A lower bound worked in full for cyclopropenone (C₃H₂O) with C2–C3 at 1.5 Å, (4e, 4o)

The model geometry is planar C2v, with these bond lengths in Å: C1–O 1.19; C1–C2, C1–C3 1.43; C2–C3 1.35; C2–H1, C3–H2 1.07. Angle: H1–C2–C1 153°. From there C2–C3 is set to 1.5 Å, with the other exactly given coordinates fixed. H is the Coulomb Hamiltonian of 4 electrons in the 4 natural orbitals of a ¹A₁ CASSCF/cc-pVDZ solution, with 12 inner orbitals (7 a₁, 1 b₁, 4 b₂) kept full.

Orbitals (C2v labels; main atomic weights):
1 (a₁): σ(C2–C3); C2/C3 2p 84%, C2/C3 2s 14%
2 (b₁): π(C–C); C2/C3 2p 85%, C1 2p 9%
3 (a₂): π*(C2–C3); C2/C3 2p 100%
4 (b₂): σ*(C2–C3); C2/C3 2p 64%, C2/C3 2s 31%

With E_pq = Σ_σ a†_pσ a_qσ, and leaving out the constant energy of the nuclei and inner orbitals, H = Σ h_pq E_pq + ½ Σ (pq|rs)(E_pq E_rs − δ_qr E_ps). The integrals below, rounded to whole millihartrees (mEh), define this finite model, whose lower bounds say nothing about the continuum. Those not related to them by permutation symmetry are zero.
h₁₁ = −2099, h₂₂ = −1706, h₃₃ = −1524, h₄₄ = −1427
(11|11) = 618, (22|22) = 419, (33|33) = 500, (44|44) = 642, (11|22) = 445, (11|33) = 476, (11|44) = 609, (22|33) = 442, (22|44) = 454, (33|44) = 508
(12|12) = 33, (13|13) = 17, (14|14) = 159, (23|23) = 131, (24|24) = 23, (34|34) = 38
(12|34) = 32, (13|24) = 19, (14|23) = 110

Enclose its lowest singlet energy E by a trial state and a certificate short enough to check.

Energy bounds are rounded outwards (lower ones down, upper ones up), and floors on eigenvalues and the certificate's constant are rounded down. Gaps come from the printed energies.

The determinant Φ with occupations |2200⟩ has E₀ = 2h₁₁ + 2h₂₂ + (11|11) + (22|22) + 4(11|22) − 2(12|12) = −4859. These orthogonal functions have its spin:
E₃₂E₄₁Φ, with squared norm 4 and coupling to Φ −2(13|24) + 4(14|23) = 402
E₃₂²Φ/2, with coupling to Φ (23|23) = 131, lies −2h₂₂ + 2h₃₃ − (22|22) + (33|33) − 4(11|22) + 4(11|33) + 2(12|12) − 2(13|13) = 601 above it
E₄₁²Φ/2, with coupling to Φ (14|14) = 159
E₃₁²E₄₂²Φ/4, with coupling to Φ 0
On Φ and these, H − E₀ has the lower triangle [0; 402, 5086; 131, 376, 601; 159, 376, 0, 1424; 0, 402, 159, 131, 2055]. The coefficients 1, −0.06, −0.17, −0.09, 0.03 give E ≤ −4859 − 64.3828/1.0523 ≤ −4920.18. Full CI, which is numerically exact, gives E ≤ −4923.091, so the correlation energy E₀ − E is 64.091 mEh.

On 4 electrons, H is a sum over pairs of K = (h + h′)/3 + v, where h and h′ act on the pair's two electrons and v is their repulsion. A singlet has on average 3 singlet and 3 triplet pairs. Each costs at least K's lowest eigenvalue for its spin (the D condition). The normalized pair 11 has 2×(−2099)/3 + 618 = −781.3, and 12 has (−2099 − 1706)/3 + 445 ± 33. Here are K's blocks, as rounded lower triangles, each with a floor on its eigenvalues that was proved by exact elimination.
Singlet 11, 22, 33, 44: [−781.3; 33.0, −718.3; 17.0, 131.0, −516.0; 159.0, 23.0, 38.0, −309.3] ≥ −837.9
Singlet 12, 34: [−790.3; 129.0, −437.7] ≥ −832.5
Singlet 13, 24: [−714.7; 142.0, −567.3] ≥ −801.0
Singlet 14, 23: [−407.3; 51.0, −503.7] ≥ −525.7
Triplet 12, 34: [−856.3; −91.0, −513.7] ≥ −879.1
Triplet 13, 24: [−748.7; −78.0, −613.3] ≥ −784.3
Triplet 14, 23: [−725.3; 13.0, −765.7] ≥ −769.6
So E ≥ −3×837.9 − 3×879.1 = −5151.0, a gap of 356% of the correlation energy.

Holes give the Q condition. The full shell has the Fock elements F₁₁ = −2099 + 618 + 2×445 − 33 + 2×476 − 17 + 2×609 − 159 = 1370, F₂₂ = −1706 + 419 + 2×445 − 33 + 2×442 − 131 + 2×454 − 23 = 1208, F₃₃ = −1524 + 500 + 2×476 − 17 + 2×442 − 131 + 2×508 − 38 = 1642 and F₄₄ = −1427 + 642 + 2×609 − 159 + 2×454 − 23 + 2×508 − 38 = 2137, and the energy tr(h + F) = −399. Its 4 holes have −F for h and the same repulsion, and form 3 singlet and 3 triplet pairs.
Singlet 11, 22, 33, 44: [−295.3; 33.0, −386.3; 17.0, 131.0, −594.7; 159.0, 23.0, 38.0, −782.7] ≥ −834.3
Singlet 12, 34: [−381.3; 129.0, −713.7] ≥ −757.9
Singlet 13, 24: [−511.0; 142.0, −638.0] ≥ −730.1
Singlet 14, 23: [−401.0; 51.0, −377.0] ≥ −441.4
Triplet 12, 34: [−447.3; −91.0, −789.7] ≥ −812.4
Triplet 13, 24: [−545.0; −78.0, −684.0] ≥ −719.0
Triplet 14, 23: [−719.0; 13.0, −639.0] ≥ −721.1
So E ≥ −399 − 3×834.3 − 3×812.4 = −5339.1, a gap of 649%.

Subtracting squares first does better. Let γ_pq = ⟨E_pq⟩ and Γ_pq,rs = Σ_στ ⟨a†_pσ a†_qτ a_sτ a_rσ⟩ = Γ_qp,sr = Γ_rs,pq in a real state, so that ⟨H⟩ = Σ h_pq γ_pq + ½ Σ (pr|qs) Γ_pq,rs. ‖B‖² is ⟨B†B⟩ summed over any spin components, P†_pq = a†_p↑a†_q↓ + a†_q↑a†_p↓ (one term if p = q), and σ_pq = a†_p σ a_q with Pauli's matrices.
s₁ = ‖E₁₄ + 0.48E₂₃ + 0.2E₃₂ + 0.15E₄₁‖² = 0.0225γ₁₁ + 0.04γ₂₂ + 0.2304γ₃₃ + γ₄₄ + 1.0225Γ₁₄,₄₁ + 0.2704Γ₂₃,₃₂ + 0.3Γ₁₁,₄₄ + 0.544Γ₁₂,₄₃ + 1.02Γ₁₃,₄₂ + 0.192Γ₂₂,₃₃
s₂ = ‖σ₁₄ + 0.23σ₂₃ − 0.11σ₄₁ − 0.09σ₃₂‖² = 0.0363γ₁₁ + 0.0243γ₂₂ + 0.1587γ₃₃ + 3γ₄₄ − 2.0242Γ₁₄,₁₄ − 1.0121Γ₁₄,₄₁ − 0.122Γ₂₃,₂₃ − 0.061Γ₂₃,₃₂ + 0.66Γ₁₁,₄₄ + 0.4612Γ₁₂,₃₄ + 0.2306Γ₁₂,₄₃ − 0.9596Γ₁₃,₂₄ − 0.4798Γ₁₃,₄₂ + 0.1242Γ₂₂,₃₃
s₃ = ‖P†₂₂ + 0.68P†₁₁ + 0.19P†₃₃ + 0.12P†₄₄‖² = 1.5129 − 0.4624γ₁₁ − γ₂₂ − 0.0361γ₃₃ − 0.0144γ₄₄ + 0.2312Γ₁₁,₁₁ + 0.5Γ₂₂,₂₂ + 0.01805Γ₃₃,₃₃ + 0.0072Γ₄₄,₄₄ + 0.68Γ₁₁,₂₂ + 0.1292Γ₁₁,₃₃ + 0.0816Γ₁₁,₄₄ + 0.19Γ₂₂,₃₃ + 0.12Γ₂₂,₄₄ + 0.0228Γ₃₃,₄₄
s₄ = ‖E₁₂ + 0.76E₄₃ − 0.28E₃₄ − 0.18E₂₁‖² = 0.0324γ₁₁ + γ₂₂ + 0.5776γ₃₃ + 0.0784γ₄₄ + 1.0324Γ₁₂,₂₁ + 0.656Γ₃₄,₄₃ − 0.36Γ₁₁,₂₂ + 1.6208Γ₁₃,₂₄ − 0.8336Γ₁₄,₂₃ − 0.4256Γ₃₃,₄₄
s₅ = ‖E₃₃ + 0.94E₂₂ − 0.94E₁₁ − 0.87E₄₄‖² = 0.8836γ₁₁ + 0.8836γ₂₂ + γ₃₃ + 0.7569γ₄₄ + 0.8836Γ₁₁,₁₁ − 1.7672Γ₁₂,₁₂ − 1.88Γ₁₃,₁₃ + 1.6356Γ₁₄,₁₄ + 0.8836Γ₂₂,₂₂ + 1.88Γ₂₃,₂₃ − 1.6356Γ₂₄,₂₄ + Γ₃₃,₃₃ − 1.74Γ₃₄,₃₄ + 0.7569Γ₄₄,₄₄
s₆ = ‖E₂₄ + 0.96E₁₃‖² = 0.9216γ₃₃ + γ₄₄ + 0.9216Γ₁₃,₃₁ + Γ₂₄,₄₂ + 1.92Γ₁₄,₃₂
s₇ = ‖E₂₃ − 0.51E₁₄ + 0.11E₃₂ + 0.07E₄₁‖² = 0.0049γ₁₁ + 0.0121γ₂₂ + γ₃₃ + 0.2601γ₄₄ + 0.265Γ₁₄,₄₁ + 1.0121Γ₂₃,₃₂ − 0.0714Γ₁₁,₄₄ + 0.0278Γ₁₂,₄₃ − 1.0046Γ₁₃,₄₂ + 0.22Γ₂₂,₃₃
s₈ = ‖E₃₄ + 0.59E₂₁ + 0.32E₁₂ + 0.09E₄₃‖² = 0.3481γ₁₁ + 0.1024γ₂₂ + 0.0081γ₃₃ + γ₄₄ + 0.4505Γ₁₂,₂₁ + 1.0081Γ₃₄,₄₃ + 0.3776Γ₁₁,₂₂ + 1.2376Γ₁₃,₂₄ + 0.7462Γ₁₄,₂₃ + 0.18Γ₃₃,₄₄

In ⟨H⟩ − 347.7s₁ − 60.6s₂ − 78s₃ − 69s₄ − 16s₅ − 65.2s₆ − 85.7s₇ − 9s₈, these coefficients change:
constant: −1.5129×78 ≥ −118.01
γ₁₁: −2099 − 0.0225×347.7 − 0.0363×60.6 + 0.4624×78 − 0.0324×69 − 0.8836×16 − 0.0049×85.7 − 0.3481×9 ≈ −2092.88
γ₂₂: −1706 − 0.04×347.7 − 0.0243×60.6 + 78 − 69 − 0.8836×16 − 0.0121×85.7 − 0.1024×9 ≈ −1728.48
γ₃₃: −1524 − 0.2304×347.7 − 0.1587×60.6 + 0.0361×78 − 0.5776×69 − 16 − 0.9216×65.2 − 85.7 − 0.0081×9 ≈ −1812.63
γ₄₄: −1427 − 347.7 − 3×60.6 + 0.0144×78 − 0.0784×69 − 0.7569×16 − 65.2 − 0.2601×85.7 − 9 ≈ −2069.39
Γ₁₁,₁₁: 309 − 0.2312×78 − 0.8836×16 ≈ 276.83
Γ₁₂,₁₂: 445 + 1.7672×16 ≈ 473.28
Γ₁₂,₂₁: 33 − 1.0324×69 − 0.4505×9 ≈ −42.29
Γ₁₃,₁₃: 476 + 1.88×16 = 506.08
Γ₁₃,₃₁: 17 − 0.9216×65.2 ≈ −43.09
Γ₁₄,₁₄: 609 + 2.0242×60.6 − 1.6356×16 ≈ 705.5
Γ₁₄,₄₁: 159 − 1.0225×347.7 + 1.0121×60.6 − 0.265×85.7 ≈ −157.9
Γ₂₂,₂₂: 209.5 − 0.5×78 − 0.8836×16 ≈ 156.36
Γ₂₃,₂₃: 442 + 0.122×60.6 − 1.88×16 ≈ 419.31
Γ₂₃,₃₂: 131 − 0.2704×347.7 + 0.061×60.6 − 1.0121×85.7 ≈ −46.06
Γ₂₄,₂₄: 454 + 1.6356×16 ≈ 480.17
Γ₂₄,₄₂: 23 − 65.2 = −42.2
Γ₃₃,₃₃: 250 − 0.01805×78 − 16 ≈ 232.59
Γ₃₄,₃₄: 508 + 1.74×16 = 535.84
Γ₃₄,₄₃: 38 − 0.656×69 − 1.0081×9 ≈ −16.34
Γ₄₄,₄₄: 321 − 0.0072×78 − 0.7569×16 ≈ 308.33
Γ₁₁,₂₂: 33 − 0.68×78 + 0.36×69 − 0.3776×9 ≈ 1.4
Γ₁₁,₃₃: 17 − 0.1292×78 ≈ 6.92
Γ₁₁,₄₄: 159 − 0.3×347.7 − 0.66×60.6 − 0.0816×78 + 0.0714×85.7 ≈ 14.45
Γ₁₂,₃₄: 38 − 0.4612×60.6 ≈ 10.05
Γ₁₂,₄₃: 220 − 0.544×347.7 − 0.2306×60.6 − 0.0278×85.7 ≈ 14.49
Γ₁₃,₂₄: 64 + 0.9596×60.6 − 1.6208×69 − 1.2376×9 ≈ −0.82
Γ₁₃,₄₂: 220 − 1.02×347.7 + 0.4798×60.6 + 1.0046×85.7 ≈ −19.48
Γ₁₄,₂₃: 64 + 0.8336×69 − 0.7462×9 ≈ 114.8
Γ₁₄,₃₂: 38 − 1.92×65.2 ≈ −87.18
Γ₂₂,₃₃: 131 − 0.192×347.7 − 0.1242×60.6 − 0.19×78 − 0.22×85.7 ≈ 23.04
Γ₂₂,₄₄: 23 − 0.12×78 = 13.64
Γ₃₃,₄₄: 38 − 0.0228×78 + 0.4256×69 − 0.18×9 ≈ 63.97
Sharing each, unrounded, among its equal moments gives new integrals, and a new K.
Singlet 11, 22, 33, 44: [−841.60; 1.40, −839.59; 6.92, 23.04, −743.23; 14.45, 13.64, 63.97, −762.94] ≥ −844.85
Singlet 12, 34: [−842.80; 12.27, −774.50] ≥ −844.94
Singlet 13, 24: [−838.84; −10.15, −827.99] ≥ −844.93
Singlet 14, 23: [−839.83; 13.81, −807.11] ≥ −844.88
Triplet 12, 34: [−758.22; −2.22, −741.83] ≥ −758.52
Triplet 13, 24: [−752.67; 9.33, −743.59] ≥ −758.51
Triplet 14, 23: [−524.03; 100.99, −715.00] ≥ −758.50
So E ≥ −118.01 − 3×844.94 − 3×758.52 = −4928.39, a gap of 8.3%, and with the short trial state −4928.39 ≤ E ≤ −4920.18.

What each square buys, with the weights optimized afresh each time:
square | E ≥ with those up to it | E ≥ with all but it
s₁ | −5027.6 | −5090.8
s₂ | −5010.1 | −4943.5
s₃ | −4994.3 | −4976.1
s₄ | −4964.4 | −4978.6
s₅ | −4940.7 | −4958.0
s₆ | −4935.7 | −4940.7
s₇ | −4928.2 | −4935.7
s₈ | −4927.8 | −4928.2

A semidefinite program over all squares of aa, a†a† and a†a (DQG) certifies −4924.909 (a gap of 2.8%, in 0.02 s). Adding T1 and T2′, the sums of two squares of cubic operators whose three-electron terms cancel, gives −4923.320 (a gap of 0.36%, in 0.04 s).